Boundary terms in a cluster bound for the Emery model on the Cu₂O₃ ladder

Spin-½ holes move on an infinite one-dimensional lattice with sites A, B, C, D and E in each cell. A and B are copper, and the rest oxygen. Each cell's bonds, with the far end's cell offset in brackets, are of two types:
  α (Cu–O): A–C, B–D, C–A(1), D–B(1)
  β (Cu–O): A–E, B–E
Coordination numbers are 3 for A and B, and 2 for C, D and E.

  H = Σ_bonds [−t T_ij + V n_i n_j] + Σ_sites [U d_i + ε n_i],

with T_ij = Σ_σ (c†_iσ c_jσ + h.c.), n_i = n_i↑ + n_i↓ and d_i = n_i↑ n_i↓. Here t = 1 and V = 0.5; U = 6, ε = 0 on A and B; U = 0, ε = 2 on C, D and E. There are n = 3/5 holes per site, or 3 per cell, and e is the ground-state energy per site.

Take the cluster C0 A1 B1 C1 E1, with sites numbered 1 to 5 in that order. Sites are named by position, so B1 is site B of cell 1. Which equalities between the means of equivalent operators raise its lower bound on e most, starting from equal weights?

Bounds are rounded outwards (lower ones down, upper ones up). Gaps and percentages come from the printed numbers.

Averaging a ground state over the lattice's symmetries keeps its energy and gives equivalent terms equal means. The equivalent sites are A ~ B and C ~ D. So if a cluster operator h has the same total coefficient, for each type of term, as one cell of H − μ Σ n_i, then 5e − 3μ = ⟨h⟩, which is at least the lowest level λ of h over all sectors of particle number and Sᶻ. Each bound has its own best μ, and a cluster's means refer to a mixture of the lowest states of h with the right density. The cluster has the bonds α 12 24, β 25 35. Equal weights give
  h = −2(T_12 + T_24) − (T_25 + T_35) + 6(d_2 + d_3) + (n_1 n_2 + n_2 n_4) + 0.5(n_2 n_5 + n_3 n_5) + 2(n_1 + n_4 + n_5) − μ[(n_1 + n_2 + n_3 + n_4 + n_5)],
and e ≥ −0.4932 at μ ≈ 1.74. The largest sector has 100 states. Some of the means that should agree are (uncertified)
  d_2 0.153, d_3 0.002;
  T_25 0.588, T_35 0.641;
  n_2 n_5 0.147, n_3 n_5 0.095.

Upper bounds come from trial states. Uncorrelated sites, filled at random so as to minimize just the on-site terms, have energy 0.6. A Hartree–Fock state in a doubled cell (local spins up to 0.29, hardly any net spin) gives e ≤ −0.0724. Matrix-product states of bond dimension 16, 40 and 100 give e ≤ −0.1310, −0.1571 and −0.1637. A gap is the distance from a lower bound to −0.1637, relative to the energy 0.6 + 0.1637 = 0.7637 gained over the uncorrelated sites.

If operators F and G are equivalent in the lattice, a multiple of F − G may be added to h, and the best one forces ⟨F⟩ = ⟨G⟩. Below, operators are averaged over the permutations generated by (1 4). We write S_i for the spin at i, X_ij = Σ_σ (c†_iσ c_jσ + h.c.) n_i,−σ, Y_ij = Σ_σ (c†_iσ c_jσ + h.c.)(n_i,−σ − n_j,−σ)² and R_kij = c†_k↑ c†_k↓ (c_i↓ c_j↑ + c_j↓ c_i↑) + h.c. For the five types of operator whose means disagree most, among simple ones on up to three orbitals, imposing just the most violated relation gives
  X_25 − X_35, with mean 0.235: e ≥ −0.4564;
  Y_25 − Y_35, with mean 0.217: e ≥ −0.4762;
  d_2 − d_3, with mean 0.151: e ≥ −0.4146;
  n_3 d_2 − n_2 d_3, with mean 0.137: e ≥ −0.4095;
  d_2 T_35 − d_3 T_25, with mean 0.090: e ≥ −0.4670.
Each step below makes such trials and keeps the best, reoptimizing all coefficients. An arrow is a translation, and ~ another symmetry.
step | F | G | their sites | ⟨F⟩, ⟨G⟩ before | both after | lower bound | its rise as a share of the starting gap
1 | n_3 d_2 | n_2 d_3 | B1 A1 ~ A1 B1 | 0.138, 0.001 | 0.051 | −0.4095 | 25%
2 | n_3 | n_2 | B1 ~ A1 | 0.916, 0.747 | 0.806 | −0.3963 | 4.0%
3 | n_2 n_5 | n_3 n_5 | A1 E1 ~ B1 E1 | 0.307, 0.128 | 0.231 | −0.3655 | 9.3%
4 | d_2 | d_3 | A1 ~ B1 | 0.102, 0.069 | 0.089 | −0.3480 | 5.3%
5 | T_35 | T_25 | B1 E1 ~ A1 E1 | 0.866, 0.689 | 0.790 | −0.3426 | 1.6%
6 | n_3 T_25 | n_2 T_35 | B1 A1 E1 ~ A1 B1 E1 | 0.674, 0.627 | 0.630 | −0.3404 | 0.7%
7 | S_3·S_5 | S_2·S_5 | B1 E1 ~ A1 E1 | −0.074, −0.081 | −0.078 | −0.3401 | 0.1%
8 | R_325 | R_235 | B1 A1 E1 ~ A1 B1 E1 | 0.026, 0.015 | 0.020 | −0.3400 | 0.03%
9 | X_25 | X_35 | A1 E1 ~ B1 E1 | 0.287, 0.282 | 0.287 | −0.3400 | 0%

At step 4 the largest mismatch, 0.144 between T_35 and T_25, would have gained 0.0038, against 0.0175 for the one kept. Steps 1, 6, 7, 8 and 9 bring in operators that h did not contain. Rounded to three decimals, the final certificate, at μ = 1.678, adds to h
  −0.339(n_3 d_2 − n_2 d_3) + 1.774(n_3 − n_2) + 0.849(n_2 n_5 − n_3 n_5) + 5.802(d_2 − d_3) + 0.621(T_35 − T_25) + 0.252(n_3 T_25 − n_2 T_35) + 0.258(S_3·S_5 − S_2·S_5) + 0.112(R_325 − R_235) + 0.12(X_25 − X_35).
With 0, 1, 2, … holes the lowest levels are about 0.00, −5.33, −6.734, −6.734, −6.733, −5.63, −4.62, −3.61, −2.78, 3.82, 19.22. The proved minimum gives e ≥ [−6.7337 + 1.678 × 3]/5 ≥ −0.3400.

Optimizing the weights of H's terms imposes 4 relations and gives −0.3426. Whole families, with P_ij = c†_i↑ c†_i↓ c_j↓ c_j↑ + h.c. and S_ij = ½ c†_i σ c_j + h.c. (σ being the Pauli matrices), add to that:
family | more relations | lower bound | share of that gap closed
+ X_ij | 3 | −0.3402 | 1.3%
+ n_k S_i·S_j | 1 | −0.3404 | 1.2%
+ n_k T_ij | 1 | −0.3405 | 1.2%
+ S_i·S_j | 1 | −0.3408 | 1.0%
+ Y_ij | 1 | −0.3414 | 0.7%
+ d_k S_i·S_j | 1 | −0.3416 | 0.6%
+ n_i d_j | 3 | −0.3417 | 0.5%
+ d_k T_ij | 1 | −0.3420 | 0.3%
+ d_i d_j | 1 | −0.3424 | 0.1%
+ R_kij | 1 | −0.3424 | 0.1%
+ the families on up to two orbitals together | 10 | −0.3400 | 1.5%
+ the families on up to three orbitals together | 16 | −0.3399 | 1.5%
The first eight families' largest mismatches at the optimized weights are X_25 0.296 against X_35 0.249; n_2 S_3·S_5 −0.043 against n_3 S_2·S_5 −0.074; n_3 T_25 0.674 against n_2 T_35 0.627; S_3·S_5 −0.059 against S_2·S_5 −0.085; Y_25 0.407 against Y_35 0.344; d_2 S_3·S_5 −0.003 against d_3 S_2·S_5 −0.008; n_5 d_3 0.020 against n_5 d_2 0.011; d_3 T_25 0.075 against d_2 T_35 0.060.
The families S_k·S_ij and P_ij, with two relations in all, gain next to nothing alone and have no row. The last row took 0.1 s from a warm start, and the nine chosen relations reach 99.9% of its gain over their starting point.

The gap 0.1762 of the best bound splits among the terms of H by the difference of their uncertified means:
term | coefficient per site | mean in the bound | in the best trial state | part of the gap
d_i on A and B | 2.4 | 0.095 | 0.066 | −0.070
n_i on C and D | 0.8 | 0.479 | 0.431 | −0.038
n_i on E | 0.4 | 0.368 | 0.531 | 0.065
T_ij on α bonds | −0.8 | 1.176 | 0.832 | 0.275
n_i n_j on α bonds | 0.4 | 0.270 | 0.262 | −0.003
T_ij on β bonds | −0.4 | 0.783 | 0.959 | −0.070
n_i n_j on β bonds | 0.2 | 0.236 | 0.319 | 0.017

Result: −0.3399 ≤ e ≤ −0.1637, a gap of 23%. The lower bound comes from adding the families on up to three orbitals together, by a separate certificate that is not shown. The best mean-field energy found, −0.0724, is too high by 0.0913 to 0.2675.